Raising a 2-RDM bound without knowing the answer: 6 electrons in 6 orbitals of V(CH₂)F with its V–C bond stretched to 2.65 Å

V(CH₂)F, linear at the metal, with its V–C bond stretched from 1.86 to 2.65 Å. It lies in the yz plane. We keep 6 electrons in 6 atom-centred combinations of ROHF/def2-SVP orbitals of the triplet, and freeze the other 34. They are 1 = dxy(V), 2 = s(V), 3 = sp(C→V), 4 = dz²(V), 5 = px(C), 6 = dx²−y²(V).

H = Σ h_pq E_pq + ½ Σ (pq|rs)(E_pq E_rs − δ_qr E_ps), where E_pq = a_p†a_q + b_p†b_q, and a and b annihilate up and down electrons. Our bounds are for this finite model, defined by these rounded integrals, with h_pq = h_qp, (pq|rs) = (qp|rs) = (rs|pq) and all others zero. All energies are in millihartree.
h11 = −2509, h22 = −1618, h33 = −2063, h44 = −2369, h55 = −1715, h66 = −2458, h23 = −183, h24 = −292, h26 = −1, h34 = 28, h36 = 1, h46 = 1
(11|11) = 728, (11|22) = 356, (11|33) = 239, (11|44) = 620, (11|55) = 193, (11|66) = 676, (22|22) = 271, (22|33) = 242, (22|44) = 350, (22|55) = 201, (22|66) = 351, (33|33) = 596, (33|44) = 241, (33|55) = 472, (33|66) = 238, (44|44) = 627, (44|55) = 193, (44|66) = 603, (55|55) = 509, (55|66) = 192, (66|66) = 685
(12|12) = 9, (14|14) = 31, (16|16) = 15, (23|23) = 13, (24|24) = 44, (25|25) = 5, (26|26) = 9, (34|34) = 3, (35|35) = 53, (46|46) = 31
(11|23) = 1, (11|24) = 110, (11|34) = −28, (22|23) = 9, (22|24) = 39, (22|34) = −7, (33|23) = 20, (33|24) = 22, (33|34) = 10, (44|23) = 1, (44|24) = 116, (44|34) = −28, (55|23) = 13, (55|24) = 11, (55|26) = 1, (55|34) = 6, (55|46) = −1, (66|23) = 1, (66|24) = 103, (66|34) = −26
(12|13) = −1, (12|14) = 6, (13|14) = −2, (23|24) = 1, (23|34) = 2, (24|34) = −8, (25|35) = 7, (25|45) = −1, (25|56) = 1, (26|36) = −1, (26|46) = 4, (35|56) = 1, (36|46) = −2

We want a good lower bound on the energy E of the lowest triplet, and will compare with a trial state only at the end. The variational 2-RDM (two-electron reduced density matrix) lower bound, or bootstrap, is a semidefinite program. Its unknowns are the one- and two-body moments (expectation values), and it minimizes ⟨H⟩ under conditions that the true state meets. The moments that it finds, the minimizer, need not be those of any state. They can be taken real, and averaged over spin rotations and the changes of orbitals' signs that leave H unchanged. For an open shell, averaging over rotations makes the program smaller but the bound weaker. We start with the sum rules ⟨N⟩ = 6, ⟨E_pq N⟩ = 6⟨E_pq⟩ and ⟨S²⟩ = 2, and with ⟨O†O⟩ ≥ 0 for every O that removes two electrons (the P condition), adds two (Q) or moves one (G). At each step we try further conditions, going on to larger ones, up to a limit, if none gains much. We shortlist them by their results, and from that list keep the cheapest that gains at least half as much as the best.

For orbital 1, say, α1 = a1†a1, β1 = b1†b1, α1′ = 1 − α1, n1 = E11, q1 = n1 − 1, S1 is its spin, and s1 projects on single occupation. Numbers are computed in floating point unless they are called proved. Proved bounds are rounded outwards. Unproved energies and gains can be off by 1 in their last digit, as we round them so that they add up. Working uses the printed numbers, an expectation value given without working uses the unrounded moments, and a 0 may be a small number rounded.

Step 1. P, Q and G give −8019.899. We show a few of the moments, rounded, in units of 10⁻⁴.
moment | meaning | minimizer
q3 | excess electrons in sp(C→V) | 5680
q2 | excess electrons in s(V) | −5671
q5 | excess electrons in px(C) | −59
q2q3 | excess electrons in s(V) times excess electrons in sp(C→V) | −6031
q2q5 | excess electrons in s(V) times excess electrons in px(C) | 146
q3q5 | excess electrons in sp(C→V) times excess electrons in px(C) | −139
S4·S5 | spin correlation of dz²(V) and px(C) | −6078
S5·S6 | spin correlation of px(C) and dx²−y²(V) | −3129
S1·S5 | spin correlation of dxy(V) and px(C) | −3058
E32 | an electron from s(V) to sp(C→V) | 7852
E32² | a pair from s(V) to sp(C→V) | 1967
E42 | an electron from s(V) to dz²(V) | 481

Erdahl's T1 condition is ⟨O†O + OO†⟩ ≥ 0 for any sum O of products of three annihilators. The three-body terms cancel. T2 is like T1, but for products of a creator followed by two annihilators. The negative eigenvalues of the whole T1 matrix, over spin orbitals, add up to −2543 in those units, with most weight on products of the orbitals 145 (25%), 456 (24%), 235 (8%) and 234 (7%). Those of T2 add up to −12175, led by 4†45 (7%), 4†14 (7%), 4†46 (7%) and 1†45 (5%).

To find the numbered tests, we scan thousands of simple inequalities at the minimizer, and pick a few that it breaks, favouring short ones with a large estimated gain.

(1) An orbital that is empty or doubly occupied acts as a spin ½ (Anderson's pseudospin), which adding a pair flips. W = ¼[(n2 − 1)(n5 − 1) − (E25² + E52²)] is a product of the pseudospins of s(V) and px(C). It is ¼ or −¾ if neither is singly occupied, and otherwise 0. So W ≤ ¼(1 − s5).
⟨¼(1 − s5) − W⟩ = ⟨¼ − ¼ s5 − ¼ q2q5 + ½ E52²⟩ = 2500 − ¼(9941) − ¼(146) + ½(−13) = −28.25, which is impossible.

(2) X = β3 + α5 + β5 − 1 takes integer values, so X(X − 1) ≥ 0.
⟨½X(X − 1)⟩ = ⟨1 − β3 − α5 − β5 + β3α5 + β3β5 + α5β5⟩ = 10000 − 7840 − 4971 − 4971 + 3697 + 4044 + 0 = −41, which is impossible.

Braces limit O to some orbitals. Three sets in braces give the orbitals for each of O's three factors. Doublet or quartet limits O to that spin. We can ask that a few orbitals have a positive reduced density matrix, with only the electron numbers and spins that the other orbitals can complete. Its higher moments are new unknowns, shared with any other condition on those orbitals.
A condition's cost is its number of Lagrange multipliers: one for an equation or inequality, and r(r + 1)/2 for each spin block with r rows, which makes 2034 for P, Q and G. Its least eigenvalue is that of its matrix at the current minimizer, in the moments' units, with a row for each distinct product of operators. Its gain is the rise in the bound when we add it and solve again. A density matrix has a row for each allowed state. Higher moments are chosen to make the least eigenvalue as large as possible, even where kept conditions share them.
To search for good orbitals for a type of condition, we estimate the gains of many choices, solve with up to three of the most promising, and list the best. Other candidates may just take the orbitals of a numbered test. In all we solve with 15 conditions, and list 10.
condition | cost | least eigenvalue | gain
(1) alone | 1 | – | 0.206
doublet T2 on {2,3}†{5}{5} | 3 | −74 | 0.686
T1 on {5}{5}{3,4} | 3 | −41 | 0.799
density matrix of {3,5} | 15 | −10 | 0.775
density matrix of {2,5} | 15 | −14 | 0.460
(2) for every choice of orbitals | 30 | – | 0.783
quartet T2 on {2,3,4}†{2,5}{3,5} | 45 | −60 | 0.427
quartet T2 on {2,3,4} | 45 | −58 | 0.400
quartet T1 on {2,3,4,5,6} | 55 | −42 | 0.403
density matrices of all pairs | 225 | −14 | 0.944
We keep T1 on {5}{5}{3,4}, and the bound rises to −8019.100.

Step 2. From here on we mostly pick moments that have changed a lot, or that a test below depends on.
moment | meaning | last minimizer | minimizer
q5 | excess electrons in px(C) | −59 | 7
s2 | s(V) singly occupied | 3953 | 3916
q3q4 | excess electrons in sp(C→V) times excess electrons in dz²(V) | 79 | 29
S4·S6 | spin correlation of dz²(V) and dx²−y²(V) | 2479 | 2490
E32 | an electron from s(V) to sp(C→V) | 7852 | 7888

The negative eigenvalues of T1 add up to −2422, led by 145 (30%), 456 (28%), 235 (9%) and 234 (5%). Those of T2 add up to −13029, led by 4†45 (9%), 4†14 (7%), 4†46 (7%) and 5†45 (6%).

(3) The spin of dx²−y²(V) can couple to dz²(V) only while that holds one electron, and S4·S6 is −¾ in a singlet and ¼ in a triplet. So S4·S6 ≤ ¼ s4.
⟨¼ s4 − S4·S6⟩ = ¼(9922) − 2490 = −9.5, which is impossible.

(4) W = 8 S2·S3 + 3 S2·S5 vanishes unless s(V) has an unpaired electron. If only orbital 3 has one too, W ≥ −6, and if only 5 has, W ≥ −9/4. If both have, W is 11/4 in the quartet and −25/4 or ¾ in the doublets. So W ≥ −(25/4) s2.
⟨(25/4) s2 + 8 S2·S3 + 3 S2·S5⟩ = (25/4)(3916) + 8(−2879) + 3(−626) = −435, which is impossible.

(5) X = α2 + α3 + α4 − 1 takes integer values, so X(X − 1) ≥ 0.
⟨½X(X − 1)⟩ = ⟨1 − α2 − α3 − α4 + α2α3 + α2α4 + α3α4⟩ = 10000 − 2166 − 7840 − 4994 + 31 + 1228 + 3721 = −20, which is impossible.

We solve with 16 conditions, and list 10.
condition | cost | least eigenvalue | gain
(5) alone | 1 | – | 0.061
density matrix of {4,6} | 15 | −4.6 | 0.031
(5) for every choice of orbitals | 20 | – | 0.074
T2 on {3,6} | 39 | −4.6 | 0.004
quartet T2 on {2,3,4} | 45 | −44 | 0.275
density matrix of {2,3,5} | 103 | −3.0 | 0.761
(4) for every choice of orbitals | 120 | – | 0.170
quartet T2 on {2,3,4}†{2,4,5}{3,4,5} | 171 | −47 | 0.376
quartet T1 | 210 | −36 | 0.266
doublet T2 on {3,4}†{1,6}{2,4,5} | 300 | −343 | 0.269
We keep the density matrix of {2,3,5}, and the bound rises to −8018.339.

Step 3.
moment | meaning | last minimizer | minimizer
s5 | px(C) singly occupied | 9937 | 9995
S1·S5 | spin correlation of dxy(V) and px(C) | −3006 | −2969
S2·S5 | spin correlation of s(V) and px(C) | −626 | −549
S4·S5 | spin correlation of dz²(V) and px(C) | −6242 | −6383
E42 | an electron from s(V) to dz²(V) | 536 | 608

The negative eigenvalues of T1 add up to −2142, led by 145 (37%), 456 (34%), 235 (6%) and 236 (4%). Those of T2 add up to −13549, led by 4†45 (10%), 5†45 (8%), 4†14 (8%) and 4†46 (8%).

(6) This tests the spins and occupations of dxy(V), dz²(V) and px(C) with the T2 operators u = a1†a4a5 and v = b1†b4a5, writing (u,v) for ⟨u†v + vu†⟩.
(u,u) = ⟨α1′α4α5 + α1α4′α5′⟩ = ⟨α1 − α1α4 − α1α5 + α4α5⟩ = 5000 − 3324 − 1510 + 366 = 532
(v,v) = ⟨β1′β4α5 + β1β4′α5′⟩ = ⟨β1 − β1β4 − β1α5 + β4α5⟩ = 5000 − 3324 − 3490 + 4621 = 2807
(u,v) = ⟨a1†b4†b1a4⟩ = −1659
For O = 3u + 2v, (O,O) = 9(532) + 4(2807) + 12(−1659) = −3892, which is impossible.

(7) While px(C) holds one electron, the other orbitals have spin ½ or 3/2, to make 1 in all. Then S5·S = ½(S² + S5² − (S − S5)²) is 1 or −½. So S5·S ≥ −½ s5.
⟨S5·S⟩ = ⟨¾ s5 + S1·S5 + S2·S5 + S3·S5 + S4·S5 + S5·S6⟩ = ¾(9995) + (−2969) + (−549) + 463 + (−6383) + (−3157) ≈ −5099
⟨½ s5 + S5·S⟩ = ½(9995) + (−5099) = −101.5, which is impossible.

We solve with 16 conditions, and list 9.
condition | cost | least eigenvalue | gain
(7) alone | 1 | – | 0.022
(6) with any coefficients | 3 | −343 | 0.059
T2 on {1}†{4}{5} | 4 | −381 | 0.060
(7) for every choice of orbitals | 6 | – | 0.022
T2 on {1,3} | 39 | −3.1 | 0.002
quartet T2 on {2,3,4} | 45 | −11 | 0.027
quartet T2 on {2,3,4,6}†{2,4}{3,4} | 78 | −11 | 0.027
T1 on {3,4}{1,2,3}{2,3,4,5} | 423 | −390 | 0.466
doublet T2 on {1,5}†{2,3,4,6}{2,3,4,6} | 528 | −387 | 0.503
The last addition has cut the gain of quartet T2 on {2,3,4} from 0.275 to 0.027. We keep T1 on {3,4}{1,2,3}{2,3,4,5}, and the bound rises to −8017.873.

Step 4.
moment | meaning | last minimizer | minimizer
S1·S5 | spin correlation of dxy(V) and px(C) | −2969 | −4845
S4·S5 | spin correlation of dz²(V) and px(C) | −6383 | −5137
S5·S6 | spin correlation of px(C) and dx²−y²(V) | −3157 | −2379
E32 | an electron from s(V) to sp(C→V) | 7887 | 7892
E42 | an electron from s(V) to dz²(V) | 608 | 554

The negative eigenvalues of T1 add up to −1692, led by 456 (38%), 156 (32%), 235 (7%) and 566 (3%). Those of T2 add up to −8989, led by 6†45 (7%), 5†46 (7%), 4†56 (7%) and 6†15 (6%).

(8) This tests the spins and occupations of dz²(V), px(C) and dx²−y²(V) with the T2 operators u = a6†a4a5 and v = b6†b4a5.
(u,u) = ⟨α4α5α6′ + α4′α5′α6⟩ = ⟨α6 + α4α5 − α4α6 − α5α6⟩ = 4997 + 782 − 3323 − 1707 = 749
(v,v) = ⟨β4α5β6′ + β4′α5′β6⟩ = ⟨β6 + β4α5 − β4β6 − α5β6⟩ = 4997 + 4207 − 3323 − 3293 = 2588
(u,v) = ⟨a4†b6†b4a6⟩ = −1660
For O = 3u + 2v, (O,O) = 9(749) + 4(2588) + 12(−1660) = −2827, which is impossible.

T2′ extends T2 by letting each of its two squares add its own single annihilators, on any of the same orbitals, to O.
We solve with 25 conditions, and list 11.
condition | cost | least eigenvalue | gain
density matrix of {4,5,6} | 103 | −37 | 0.062
doublet T2 on {4,5}†{5,6}{2,3,6} | 253 | −315 | 0.131
T1 on {5}{2,3,6}{1,2,3,4} | 255 | −330 | 0.256
quartet T2 on {2,3,5,6} | 300 | −8.4 | 0.015
T2 on {4,5,6} | 423 | −350 | 0.055
doublet T2 on {1,5}†{2,3,4,6}{2,3,4,6} | 528 | −330 | 0.243
T2′ on {4,5,6} | 606 | −427 | 0.056
quartet T2 on {2,3,4,6}†{1,3,4,5}{2,3,4,5} | 820 | −6.4 | 0.036
T1 on {2,3,4,5,6} | 875 | −333 | 0.351
quartet T2 on {2,4,5,6}†{1,2,3}{2,3,4,5,6} | 1176 | −120 | 0.062
quartet T2 on {2,3,4,5,6} | 1275 | −17 | 0.051
We keep T1 on {5}{2,3,6}{1,2,3,4}, and the bound rises to −8017.617.

Step 5. The unit is now 10⁻⁵.
moment | meaning | last minimizer | minimizer
s5 | px(C) singly occupied | 99902 | 99920
q2q5 | excess electrons in s(V) times excess electrons in px(C) | 47 | 61
S1·S5 | spin correlation of dxy(V) and px(C) | −48453 | −39586
S5·S6 | spin correlation of px(C) and dx²−y²(V) | −23793 | −41610
E32 | an electron from s(V) to sp(C→V) | 78916 | 78937

The negative eigenvalues of T1 add up to −4241, led by 445 (17%), 236 (15%), 566 (14%) and 123 (10%). Those of T2 add up to −17916, led by 6†44 (5%), 4†66 (5%), 4†45 (4%) and 6†45 (4%).

(9) This tests the amplitude for moving an electron from s(V) to dz²(V) with the T2 operators u = b2†a5b5 and v = b4†a5b5.
(u,u) = ⟨β2′α5β5 + β2α5′β5′⟩ = ⟨β2 − β2α5 − β2β5 + α5β5⟩ = 21328 − 12496 − 8880 + 58 = 10
(v,v) = ⟨β4′α5β5 + β4α5′β5′⟩ = ⟨β4 − β4α5 − β4β5 + α5β5⟩ = 49915 − 39177 − 10728 + 58 = 68
(u,v) = ⟨b4†b2 − b4†b2α5 − b4†b2β5⟩ = 2684 − 2048 − 699 = −63
For O = 2u + v, (O,O) = 4(10) + 68 + 4(−63) = −144, which is impossible.

We solve with 14 conditions, and list 10.
condition | cost | least eigenvalue | gain
(9) alone | 1 | – | 0.009
T2 on {2,4}†{5}{5} | 3 | −31 | 0.009
T1 on {2,3,4}{2,3,4}{1,3,4,5,6} | 685 | −320 | 0.104
quartet T2 on {2,3,4,5,6} | 1275 | −14 | 0.004
density matrices of {1,2,3,4} and {2,3,4,5} | 1626 | −9.7 | 0.344
T2 on {2,3,4,6} | 2380 | −369 | 0.080
all of T1 | 2695 | −675 | 0.134
quartet T2 | 4095 | −15 | 0.004
T2 on {1,2,3,4,6}†{2,3,4,6}{1,2,3,4,6} | 8535 | −448 | 0.171
T2 on {1,2,3,4,6} | 9150 | −448 | 0.175
We keep the density matrices of {1,2,3,4} and {2,3,4,5}, and the bound rises to −8017.273.

Step 6. The unit is now 10⁻⁴.
moment | meaning | last minimizer | minimizer
q2q3 | excess electrons in s(V) times excess electrons in sp(C→V) | −6150 | −6170
S2·S6 | spin correlation of s(V) and dx²−y²(V) | 356 | 361
S3·S4 | spin correlation of sp(C→V) and dz²(V) | −497 | −456
S4·S5 | spin correlation of dz²(V) and px(C) | −4267 | −4320
E32 | an electron from s(V) to sp(C→V) | 7894 | 7898

The negative eigenvalues of T2 add up to −495, led by 6†23 (12%), 2†26 (7%), 3†36 (6%) and 6†46 (4%).

(10) This tests the amplitude for moving an electron from s(V) to sp(C→V) with the T2 operators u = a6†a2a3, v = b6†b2a3, w = b6†a2b2 and x = b6†a3b3.
(u,u) = ⟨α2α3α6′ + α2′α3′α6⟩ = ⟨α6 + α2α3 − α2α6 − α3α6⟩ = 28
(v,v) = ⟨β2α3β6′ + β2′α3′β6⟩ = ⟨β6 + β2α3 − β2β6 − α3β6⟩ = 1647
(w,w) = ⟨α2β2β6′ + α2′β2′β6⟩ = ⟨β6 + α2β2 − α2β6 − β2β6⟩ = 3087
(x,x) = ⟨α3β3β6′ + α3′β3′β6⟩ = ⟨β6 + α3β3 − α3β6 − β3β6⟩ = 3100
(u,v) = ⟨a2†b6†b2a6⟩ = −241
(u,w) = ⟨a3†b6†b2a6⟩ = −163
(u,x) = ⟨−a6†b3†b6a2⟩ = 163
(v,w) = ⟨−a3†a2β2 + a3†a2β6⟩ = 1264
(v,x) = ⟨−b3†b2α3 + b3†b2β6⟩ = −1267
(w,x) = ⟨a3†b3†b2a2⟩ = 1121
For O = 3u + 2v − w + x, (O,O) = 9(28) + 4(1647) + 3087 + 3100 + 12(−241) − 6(−163) + 6(163) − 4(1264) + 4(−1267) − 2(1121) = −275, which is impossible.

condition | cost | least eigenvalue | gain
(10) alone | 1 | – | 0.024
density matrix of {2,3,6} | 103 | −3.0 | 0.034
density matrices of all pairs | 225 | −0.02 | 0.000
doublet T2 on {2,3,4,6} | 2080 | −31 | 0.044
quartet T2 | 4095 | 8.0 | 0.000
T2 on {1,2,3,4,6} | 9150 | −33 | 0.045
We keep (10) alone, and the bound rises to −8017.249.

We stop here, as the conditions' gains have become small next to their total so far.

How much is still missing? The bound has risen by 2.650, while the sum of T2's negative eigenvalues, in units of 10⁻⁴, has gone from −12175 to −454. But that sum can't see what T2 itself misses, so a small one doesn't mean a small gap. To know, we need an upper bound.
A configuration lists the number of electrons in each orbital. The upper bound comes from a trial state, here the lowest triplet eigenvector, at −8017.137. Its main configurations, with their weights rounded down, are 102111 59.7%, 111111 37.7%, 120111 2.1%, 112011 0.27%, 110211 0.02%, 121011 0.02%. So the gap was 2.762 and is now 0.112, with 96% of it closed.

These six additions cost 2411. Leaving out each addition in turn would lose 0.000, 0.000, 0.000, 0.263, 0.348 and 0.024. So T1 on {3,4}{1,2,3}{2,3,4,5}, for one, could now be dropped. For comparison, P, Q and G would leave 0.627 with all of T1 at a cost of 2695, or 0.062 with all of T2′ at a cost of 30201.

For the member of the multiplet with Sz = S, which S₊ annihilates, instead of the average over rotations, P, Q and G alone would cost 5772 and leave an energy gap of 1.658.

For the conditions that we kept, the Lagrange multipliers write H as a constant plus terms with nonnegative expectation values (a sum-of-squares certificate, too long to print). Rounding them and the trial state, checking in exact arithmetic and rounding the result outwards proves −8017.250 ≤ E ≤ −8017.136.
Evaluating the certificate in the trial state shows where the remaining gap is, rounded so as to add up: 0.002 in P, 0.004 in Q, 0.053 in G, 0.024 in T1 on {5}{2,3,6}{1,2,3,4}, 0.019 in the density matrices of {1,2,3,4} and {2,3,4,5} and 0.010 in (10). The other conditions have under 0.001 each.